Lowest level of a quantum-well structure with 250 meV barriers

In this cross-section the outer rectangles reach to infinity. The inner columns are 3, 8 and 8 nm wide, and the inner rows, from the top, 8 and 8 nm high.

  1    2    3   [4]   5
  6   [7]   8   [9]  10
 11  [12] [13] [14] [15]
 16   17   18  [19]  20

Brackets mark the well material, with V = 0 and effective mass m = 0.045. Elsewhere V = 250 meV and m = 0.08. Bound the lowest level E of −∇·c∇ + V in the plane, where c = (38.1/m) meV·nm², and its binding energy below the continuum of the quantum wells. Then bound the probabilities of some well-occupied rectangles.

Bounds, including those on the binding energy and probabilities, are rounded outwards (lower ones down, upper ones up). Gaps, binding energies and the probabilities' ranges come from the printed bounds.

In meV and nm, c = 846.7 in the well and 476.3 outside. Motion along any one column or row costs at least that line's one-dimensional lowest level ε.

line | well widths | ε ≥
column 1, 6, 11, 16 | no well | 250
column 2, 7, 12, 17 | 16 nm | 19.1
column 3, 8, 13, 18 | 8 nm | 50.6
column 4, 9, 14, 19 | unbounded | 0
column 5, 10, 15, 20 | 8 nm | 50.6
row 1, 2, 3, 4, 5 | 8 nm | 50.6
row 6, 7, 8, 9, 10 | 3 nm and 8 nm | 50.6
row 11, 12, 13, 14, 15 | unbounded | 0
row 16, 17, 18, 19, 20 | 8 nm | 50.6

The outermost lines put the continuum's edge between 50.696 and 50.697. With ε as the potential along the other axis, and the smaller c throughout, the adiabatic bound is E ≥ 21.7 by columns and 21.7 by rows. Hard walls around an 8 nm strip give E ≤ 846.7×π²/64 ≤ 130.6, too high to show binding.

Hersch's method gives each shared border its own number p, and adds p∫ψ² over that border to the energy on one side and −p∫ψ² on the other, which changes nothing in total. Each rectangle then separates into intervals with these Robin coefficients at their ends (c∂ψ/∂n + pψ = 0), and E is at least the lowest rectangle's level. The table gives each interval's two coefficients and its ground state, with rounded constants and coordinates measured within the rectangle, and adds up the exact levels, each rounded down.

rectangle | x ends: ground state | y ends: ground state | level ≥
1 | (open, −140): exp(0.294x) | (−280, open): exp(−0.588y) | 250 − 41.2 − 164.7 = 44.1
2 | (140, 110): cos(0.392x − 0.64) | (−370, open): exp(−0.777y) | 250 + 73.1 − 287.5 = 35.6
3 | (−110, −320): cosh(0.672x − 0.36) | (−10, open): exp(−0.0210y) | 250 − 215.1 − 0.3 = 34.6
4 | (320, 320): sin(0.248x + 0.58) | (−120, open): exp(−0.142y) | 51.9 − 17.1 = 34.8
5 | (−320, open): exp(−0.672x) | (0, open): 1 | 250 − 215.1 = 34.9
6 | (open, −300): exp(0.630x) | (−110, 280): sinh(0.225(8−y) + 0.40) | 250 − 189.0 − 24.3 = 36.7
7 | (300, 170): cos(0.398x − 0.73) | (−290, 370): sinh(0.342(8−y) + 1.1) | 134.1 − 99.2 = 34.9
8 | (−170, −240): cosh(0.506x − 0.88) | (−210, 10): cosh(0.442(8−y) + 0.048) | 250 − 121.9 − 92.9 = 35.2
9 | (240, 200): cos(0.218x − 0.92) | (−80, 120): sinh(0.0817(8−y) + 0.66) | 40.1 − 5.7 = 34.4
10 | (−200, open): exp(−0.420x) | (−250, 0): cosh(0.525(8−y)) | 250 − 84.0 − 131.4 = 34.6
11 | (open, −330): exp(0.693x) | (200, 110): sin(0.231y + 0.50) | 250 − 228.7 + 25.5 = 46.8
12 | (330, −180): sinh(0.142x + 0.38) | (380, 290): sin(0.250y + 0.51) | −17.2 + 53.0 = 35.8
13 | (180, −80): sinh(0.0638x + 0.31) | (200, 210): cos(0.213y − 0.84) | −3.5 + 38.2 = 34.7
14 | (80, 80): cos(0.145x − 0.58) | (80, 80): cos(0.145y − 0.58) | 17.7 + 17.7 = 35.4
15 | (−80, open): exp(−0.0945x) | (220, 250): cos(0.223y − 0.86) | −7.6 + 42.1 = 34.5
16 | (open, −250): exp(0.525x) | (open, −200): exp(0.420y) | 250 − 131.3 − 84.0 = 34.7
17 | (250, 130): cos(0.461x − 0.85) | (open, −380): exp(0.798y) | 250 + 101.3 − 303.3 = 48.0
18 | (−130, −240): cosh(0.505x − 0.60) | (open, −200): exp(0.420y) | 250 − 121.5 − 84.0 = 44.5
19 | (240, 230): cos(0.223x − 0.90) | (open, −80): exp(0.0945y) | 42.2 − 7.6 = 34.6
20 | (−230, open): exp(−0.483x) | (open, −220): exp(0.462y) | 250 − 111.1 − 101.7 = 37.2

Hence E ≥ 34.4, set by rectangle 9. Subdividing tightens this. Each row below uses the optimal p on its grid for the lower bound, and Rayleigh–Ritz with piecewise biquadratic functions for the upper one. Those end in exponential tails.

parts per inner side | per open side | numbers p | lower | upper | gap/binding | time
1 | 1 | 31 | 35.07 | 43.50 | 65% | 9 ms
2 | 2 | 142 | 37.02 | 38.30 | 9.9% | 30 ms
4 | 4 | 604 | 37.51 | 37.77 | 2.0% | 70 ms
8 | 8 | 2488 | 37.676 | 37.742 | 0.51% | 0.3 s
16 | 17 | 10676 | 37.722 | 37.740 | 0.14% | 2.5 s

It binds by 12.956 to 12.975 meV (the table divides by the first), where the adiabatic bound allows 29.0 and the certificate 16.3.

Add a potential ±v where the ground state has probability P. As a trial state it gives E(±v) ≤ E ± vP, so with E ≤ 37.740, Hersch's lower bounds on E(+v) and E(−v) confine P.

place | v | E(+v) ≥ | E(−v) ≥ | proved range of P | best trial state
14 | 2 | 38.421 | 36.914 | 34.0% to 41.3% | 37.7%
15 | 2 | 37.967 | 37.360 | 11.3% to 19.0% | 15.2%
19 | 2 | 37.964 | 37.363 | 11.2% to 18.9% | 15.0%
9 | 5 | 38.283 | 36.982 | 10.8% to 15.2% | 12.9%
the barrier | 5 | 37.918 | 37.429 | 3.5% to 6.3% | 4.9%